Certifying the spin gap of the anion of vinylcyclobutadiene in the Pariser–Parr–Pople model

The neutral parent is C₆H₆, with the SMILES C=CC1=CC=C1. Its six carbons, numbered in that order, have one π orbital each, and the six bonds are 1–2–3–4–5–6 and 3–6. The Hamiltonian is H = −Σ tᵢⱼhᵢⱼ + U Σ nᵢ↑nᵢ↓ + Σ Vᵢⱼ(nᵢ − 1)(nⱼ − 1), where hᵢⱼ = Σσ (c†ᵢσ cⱼσ + h.c.) hops along a bond. The hopping tᵢⱼ is 2.6 eV on 1–2, 2.2 eV on 2–3, and 2.4 eV on the other bonds, with U = 11.26 eV. The geometry is idealized as flat, with bonds of 1.4 Å, regular rings, radial bonds from the rings and 120° angles in the chains; 1–2–3–6 is trans. The last sum has each pair of atoms once. At r Å apart, Vᵢⱼ is Ohno's form U/√(1 + (Ur/14.4)²) rounded to 0.01 eV, which at the shortest distances gives 7.59 eV at 1.40 Å, 6.11 eV at 1.98 Å and 5.25 eV at 2.425 Å.

For seven π electrons in this finite lattice model, E(S) is the lowest energy with total spin S. Which spin lies lowest, and by how much?

Bounds are rounded outwards (lower ones down, upper ones up). Gaps and percentages come from the rounded numbers.

The Hückel levels are ±5.170, ±2.813 and 0 (twice) eV, so seven free electrons leave an open shell, with three in the two orbitals at 0 eV.

S | multiplets | free electrons | E(S) ≤ (numerical eigenvector)
1/2 | 210 | −15.97 | −2.025
3/2 | 84 | −13.15 | 0.108
5/2 | 6 | −5.17 | 6.091

The trial states suggest Δ = E(3/2) − E(1/2) ≈ 2.133 eV, but a positive lower bound on Δ needs a lower bound on E(3/2) above −2.025 eV. We minimize ⟨H⟩ over moments for which ⟨A†B⟩ is a positive semidefinite matrix, and verify the dual solution in interval arithmetic. The sector enters as ⟨A†Z⟩ = 0 for Z = Σnᵢ − 7 and the total Sᶻ − S and S⁺, which annihilate a multiplet's top state. Operators that lead to an impossible sector are set to annihilate the state. Rung 0 draws A and B from 1, cᵢσ, nᵢ, nᵢ↑nᵢ↓, cᵢ↑cᵢ↓ and the spins Sᵢ, and each later rung adds a family, all together with adjoints, spin-rotated images and i ↔ j.

rung | added | moments | seconds | E(1/2) ≥ | E(3/2) ≥ | Δ ≥ | Δ ≤
0 | – | 213 and 213 | 0.3 | −5.872 | −2.977 | −0.952 | 5.980
1 | nᵢ↓cᵢ↑ on the 6 atoms | 303 and 303 | 0.4 | −4.367 | −2.017 | 0.008 | 4.475
2 | c†c and cc on all 15 pairs (the D, Q and G conditions) | 1173 and 1173 | 13 | −2.133 | 0.105 | 2.130 | 2.241
3 | Sᶻᵢcⱼ↑ + S⁻ᵢcⱼ↓ on the 6 bonds | 1375 and 1375 | 15 | −2.133 | 0.105 | 2.130 | 2.241
4 | nᵢcⱼ↑ on the 6 bonds | 1739 and 1739 | 17 | −2.104 | 0.105 | 2.130 | 2.212
5 | c†ⱼ↓cᵢ↑cᵢ↓ on the 6 bonds | 2213 and 2213 | 26 | −2.083 | 0.105 | 2.130 | 2.191
6 | Sᶻᵢcₖ↑ + S⁻ᵢcₖ↓ on the 5 pairs i, k two bonds apart | 2679 and 2679 | 38 | −2.069 | 0.105 | 2.130 | 2.177

Rung 1 is the first to prove Δ > 0, and the last bracket is 2.2% as wide as the expected gap. For the other spins, a certified diagonalization gives E(5/2) ≥ 6.090 eV. So the ground state is a doublet, and these bounds put every other spin at least 2.130 eV higher. Here the sectors are small enough for verified Cholesky factorizations of H − E. With the numerical eigenvectors they give −2.0255 ≤ E(1/2) ≤ −2.0254 eV and 0.1070 ≤ E(3/2) ≤ 0.1071 eV, so 2.1324 ≤ Δ ≤ 2.1326 eV. The differences of each rung's two lower bounds, 2.350, 2.238, 2.238, 2.209, 2.188 and 2.174 eV from rung 1 on, are only estimates. At rung 4, a rotation-invariant mixture with only ⟨S²⟩ ≥ 15/4 has 766 moments and gives E(3/2) ≥ −0.124 eV, a loss of 0.229 eV. Keeping Sᶻ = 3/2 but dropping the condition on S⁺ gives 0.105 eV, with no loss at these digits.

Some uncertified moments at rung 6, beside the trial states', are:

moment | S = 1/2, optimum | S = 1/2, trial | S = 3/2, optimum | S = 3/2, trial
⟨Sᶻ₁⟩ | 0.009 | 0.000 | 0.332 | 0.332
⟨Sᶻ₂⟩ | 0.004 | 0.004 | 0.152 | 0.151
⟨Sᶻ₃⟩ | −0.012 | −0.016 | 0.142 | 0.142
⟨Sᶻ₄⟩ | 0.264 | 0.275 | 0.302 | 0.302
⟨Sᶻ₅⟩ | −0.029 | −0.039 | 0.275 | 0.275
⟨Sᶻ₆⟩ | 0.264 | 0.276 | 0.297 | 0.297
⟨h₁₂⟩ | 1.560 | 1.578 | 0.925 | 0.926
⟨h₂₃⟩ | 1.024 | 1.018 | 1.047 | 1.048
⟨h₃₄⟩ | 0.846 | 0.848 | 0.871 | 0.872
⟨h₃₆⟩ | 0.832 | 0.832 | 0.875 | 0.875
⟨h₄₅⟩ | 1.034 | 1.041 | 0.784 | 0.784
⟨h₅₆⟩ | 1.045 | 1.053 | 0.795 | 0.795
electrons per orbital at −5.170 | 1.979 | 1.981 | 1.984 | 1.984
electrons per orbital at −2.813 | 1.965 | 1.969 | 1.966 | 1.967
electrons per orbital at 0.000 | 1.466 | 1.472 | 1.005 | 1.004
electrons per orbital at 2.813 | 0.085 | 0.073 | 0.968 | 0.968
electrons per orbital at 5.170 | 0.039 | 0.034 | 0.072 | 0.072